Order of two Bloch levels at k = (1, 0, 0) in a base-centred orthorhombic lattice with space group Ccce

A particle in the infinite continuum has H = −∇² + V, with

V = −C₁ − 0.8 C₂
C₁ = cos x sin y sin z
C₂ = sin x cos y sin 2z

The coordinates are the phases bᵢ·r of the conventional cell's reciprocal basis, so ∇² = ∂x² + 1.5∂y² + 0.5∂z², with energies in units of ħ²b₁²/2m. Reciprocal vectors G = (h, j, l) have integer entries with h + j even, and |G|² = h² + 1.5j² + 0.5l².

At Bloch vector k = (1, 0, 0), sector A is even under (x, y, z) → (−x + π, y, z + π) and (x, −y, z + π), and odd under (x + π, −y, −z + π). Sector B is even under (x, −y, z + π), and odd under (−x + π, y, z + π) and (x + π, −y, −z + π). Bound their lowest levels, E_A and E_B, and Δ = E_B − E_A.

Bounds are rounded outwards (lower ones down, upper ones up). Percentages, and bounds on Δ for this V, come from the printed numbers.

Term by term V ≥ −(1×1 + 0.8×1) = −1.8, and subdividing the cell proves V ≥ v = −1.01.

Sector A has symmetrized waves of kinetic energy 1, 3, 3.5, …, of which nine are needed.

function | kinetic energy t | mean square
f₁ = sin x | 1 | 1/2
f₂ = cos y sin 2z | 3.5 | 1/4
f₃ = sin 2x sin y sin z | 6 | 1/8
f₄ = sin x cos 2y | 7 | 1/4
f₅ = cos 2x cos y sin 2z | 7.5 | 1/8
f₆ = cos x sin 2y cos z | 7.5 | 1/8
f₇ = sin x cos 4z | 9 | 1/4
f₈ = cos x sin 2y cos 3z | 11.5 | 1/8
f₉ = sin x cos 2y cos 4z | 15 | 1/8

C₁f₁ = (1/2) f₃
C₂f₁ = (1/2) f₂ − (1/2) f₅
Vf₁ = −0.4 f₂ − 0.5 f₃ + 0.4 f₅
C₁f₂ = (1/4) f₆ − (1/4) f₈
C₂f₂ = (1/4) f₁ + (1/4) f₄ − (1/4) f₇ − (1/4) f₉
Vf₂ = −0.2 f₁ − 0.2 f₄ − 0.25 f₆ + 0.2 f₇ + 0.25 f₈ + 0.2 f₉

So f₁ has energy θ = 1, and squared couplings (after normalization) w₂ = 0.4²/2 = 0.08, w₃ = 0.5²/4 = 0.0625 and w₅ = 0.4²/4 = 0.04. Orthogonal to f₁ and f₂, H ≥ t + v ≥ 3 − 1.01 = 1.99. So E = 0.9457 is a lower bound if the Schur complement of H − E on f₁ and f₂ is nonnegative. Each other function lowers that by at most the product of its couplings over t + v − E, which leaves 1/2 × [[a, b], [b, c]], with
a = 0.0543 − 0.0625/4.0443 − 0.04/5.5443 ≥ 0.03163
c = 1.27715 − 0.02/5.0443 − 0.015625/5.5443 − 0.02/7.0443 − 0.015625/9.5443 − 0.01/13.0443 ≥ 1.26512
b = −0.2
As a > 0 and ac ≥ b², E_A ≥ 0.9457. From above, f₁ + u f₂ has energy (1 − 0.4 u + 1.75 u²)/(1 + 0.5 u²), and u = 0.16 gives E_A ≤ 0.9685.

Sector B starts at t = 1, 2, 3, …, of which nine are needed.

function | t | mean square
g₁ = cos x | 1 | 1/2
g₂ = sin y sin z | 2 | 1/4
g₃ = cos x cos 2z | 3 | 1/4
g₄ = cos 2x sin y sin z | 6 | 1/8
g₅ = cos x cos 2y | 7 | 1/4
g₆ = sin 2x cos y sin 2z | 7.5 | 1/8
g₇ = sin x sin 2y cos z | 7.5 | 1/8
g₈ = cos x cos 2y cos 2z | 9 | 1/8
g₉ = sin x sin 2y cos 3z | 11.5 | 1/8

C₁g₁ = (1/2) g₂ + (1/2) g₄
C₂g₁ = (1/2) g₆
Vg₁ = −0.5 g₂ − 0.5 g₄ − 0.4 g₆
C₁g₂ = (1/4) g₁ − (1/4) g₃ − (1/4) g₅ + (1/4) g₈
C₂g₂ = (1/4) g₇ − (1/4) g₉
Vg₂ = −0.25 g₁ + 0.25 g₃ + 0.25 g₅ − 0.2 g₇ − 0.25 g₈ + 0.2 g₉

Here θ = 1, and w₂ = 0.5²/2 = 0.125, w₄ = 0.5²/4 = 0.0625 and w₆ = 0.4²/4 = 0.04. Keeping g₁ and g₂, with E = 0.86 below 3 − 1.01:
a = 0.14 − 0.0625/4.13 − 0.04/5.63 ≥ 0.1177
c = 0.57 − 0.03125/1.13 − 0.03125/5.13 − 0.01/5.63 − 0.015625/7.13 − 0.01/9.63 ≥ 0.5312
b = −0.25
As a > 0 and ac ≥ b², E_B ≥ 0.86. From above, g₁ + u g₂ has energy (1 − 0.5 u + u²)/(1 + 0.5 u²), and u = 0.45 gives E_B ≤ 0.888.

So far −0.1085 ≤ Δ ≤ −0.0577, which already puts B lower. Now let P project on a sector's n functions of least kinetic energy, listed above or not. Ritz's upper bound ignores the rest. Schur's lower bound keeps the couplings to them, but lowers V to −1.01 among them. Aronszajn's lowers W = V + 1.01 ≥ 0 to WP(PWP)⁻¹PW, and also bounds the second level, which Temple's inequality needs.

sector | n | Ritz (upper) | Schur | Aronszajn | Temple | (upper − best lower)/splitting | time
A | 1 | 1.000 | 0.926 | 0.931 | 0.815 | 82% | 4 ms
A | 3 | 0.969 | 0.945 | 0.946 | 0.916 | 27% | 5 ms
A | 7 | 0.94999 | 0.94977 | 0.94977 | 0.94899 | 0.26% | 4 ms
A | 17 | 0.949808 | 0.949792 | 0.949792 | 0.949697 | 0.019% | 5 ms
A | 38 | 0.94979361 | 0.94979359 | 0.94979359 | 0.94979338 | 2.4×10⁻⁵% | 8 ms
B | 1 | 1.00 | 0.63 | 0.69 | 0.42 | 369% | 4 ms
B | 3 | 0.885 | 0.861 | 0.862 | 0.789 | 27% | 4 ms
B | 8 | 0.86641 | 0.86564 | 0.86565 | 0.86116 | 0.90% | 5 ms
B | 19 | 0.865741 | 0.865724 | 0.865724 | 0.865534 | 0.020% | 4 ms
B | 43 | 0.86572579 | 0.86572576 | 0.86572576 | 0.86572547 | 3.6×10⁻⁵% | 7 ms

Hence −0.08406785 ≤ Δ ≤ −0.08406780, and B is lower. Among all the levels at this k (uncertified), E_A is band 2 and E_B is band 1.

First-order perturbation theory gives Δ = 0, missing the splitting. Second order gives 1 − 0.08/2.5 − 0.0625/5 − 0.04/6.5 ≈ 0.94935 for A, which is provably too low, by about 0.53% of |Δ|. For B it gives 1 − 0.125/1 − 0.0625/5 − 0.04/6.5 ≈ 0.85635, which is provably too low, by about 11% of |Δ|.

By Hellmann–Feynman, ⟨C⟩ is a level's slope in that term's amplitude. Every term has mean 0 in f₁ and g₁. The means in the converged states are uncertified, and the last column is proved.

term | mean in state A | in state B | Δ without the term
C₁ | 0.02 | 0.24 | [0.0317, 0.0318]
C₂ | 0.09 | 0.01 | [−0.116, −0.115]

Removing C₁ reverses the order.